How strongly is ¹⁹F⁻–¹³²Xe bound?

Let ρ = r/(3.1 Å) > 0 be the scaled separation in ¹⁹F⁻–¹³²Xe, and u = 1/ρ. At rotational quantum number J, in cm⁻¹,

H = −B d²/dρ² + BJ(J + 1)u² + V, B = 0.1056, V = −2290u⁴ − 2690u⁶ + 1480u⁸ + 3740u¹⁰ − 2780u¹² + 560u¹⁴.

B belongs to the reduced mass 16.61 daltons. V was fitted to counterpoise-corrected CCSD(T) energies in a diffuse triple-zeta basis from 2.4 to 9.2 Å (rms error 0.07% of the depth), so its coefficients are not the true long-range constants. The rounded numbers define H, whose continuum starts at 0.

Bound the lowest energy E at J = 0, and find the highest J at which H has a negative eigenvalue. All claims are about this model, not about experiment.

Bounds, including the tabulated min U and any figure marked "at least" or "at most", are rounded outwards (lower ones down, upper ones up). The percentages below come from the printed numbers.

V is lowest at u = 1.0304 (r = 3.008 Å), so E ≥ −2004.92. The harmonic quantum there is 117.2. For any W(u), H = B(−d/dρ + W)(d/dρ + W) + U at J = 0, with U = V − 0.1056(W² + u² dW/du), so E ≥ min U. The wall 560u¹⁴ keeps U bounded below only if W has degree at most 7, with a top coefficient of at most 72.9 in size. With a constant and one power, the bounds and their slack (the distance to the best upper bound below, −1946.8447) are:

W | min U | slack/zero-point energy (58.1)
137 − 133u | −1991 | 76%
136 − 130u² | −1976 | 50%
136 − 126u³ | −1961 | 24%
110 − 98.6u⁴ | −1958 | 19%
71 − 61u⁵ | −1968 | 36%
45 − 38u⁶ | −1976 | 50%
30 − 23.5u⁷ | −1984 | 64%

The best of these has U ≈ −1277.76 + 0.68u⁴ + 41.65u⁵ − 2690.00u⁶ + 453.36u⁸ + 3740.00u¹⁰ − 2780.00u¹² + 560.00u¹⁴, with minima −1277.8 at u = 0, −1957.1 at u = 1.02 and −1927.9 at u = 1.45. Each row below adds the power for which the search found the highest bound (the time is for its last solution alone):

added | W | min U | slack | time
u⁷ | 135.873 − 133.8u⁴ + 10.4u⁷ | −1949.6 | 4.7% | 400 ms
u | 105.47876 + 61.47965u − 176.06433u⁴ + 22.25925u⁷ | −1946.8466 | 0.0033% | 400 ms

From above, ρ^520 exp(−533ρ) has ⟨uⁿ⟩ = 1066ⁿ(1040 − n)!/1040!. Its kinetic energy is 28.8737 and ⟨V⟩ = −2542.3732 − 3164.9759 + 1852.5647 + 4999.8770 − 3984.6881 + 863.9496, so E ≤ −1946.772. With the same exponential, Ritz's method gives −1946.8444 with ρ^519 to ρ^522 and −1946.8447 with ρ^517 to ρ^526. The dissociation energy of ¹⁹F⁻–¹³²Xe thus lies in [1946.8447, 1946.8466] cm⁻¹, at least 97.1% of the well's depth. The harmonic level, min V plus half the quantum or −1946.32, is too high by at least 0.52.

Rotation unbinds the pair once 0.1056J(J + 1) + U/u² ≥ 0 everywhere. With W = 0, V/u² ≥ −2054.04, which rules out J ≥ 139. With W = 137.9u − 160u³,

U/u² ≈ −2022.695 + 2420.605u² − 5393.360u⁴ + 1480.000u⁶ + 3740.000u⁸ − 2780.000u¹⁰ + 560.000u¹² ≥ −2024.771,

and 0.1056·138·139 = 2025.6192 rules out J ≥ 138. At J = 137, 60 powers of ρ give an energy of at most −16.3. So the last bound rotational level of ¹⁹F⁻–¹³²Xe has J = 137.

Gaps and ratios use the printed bounds unless stated. Intermediate decimals and uncertified values are each rounded from full precision. The final lower bound is that of the W with 4 adjustable terms.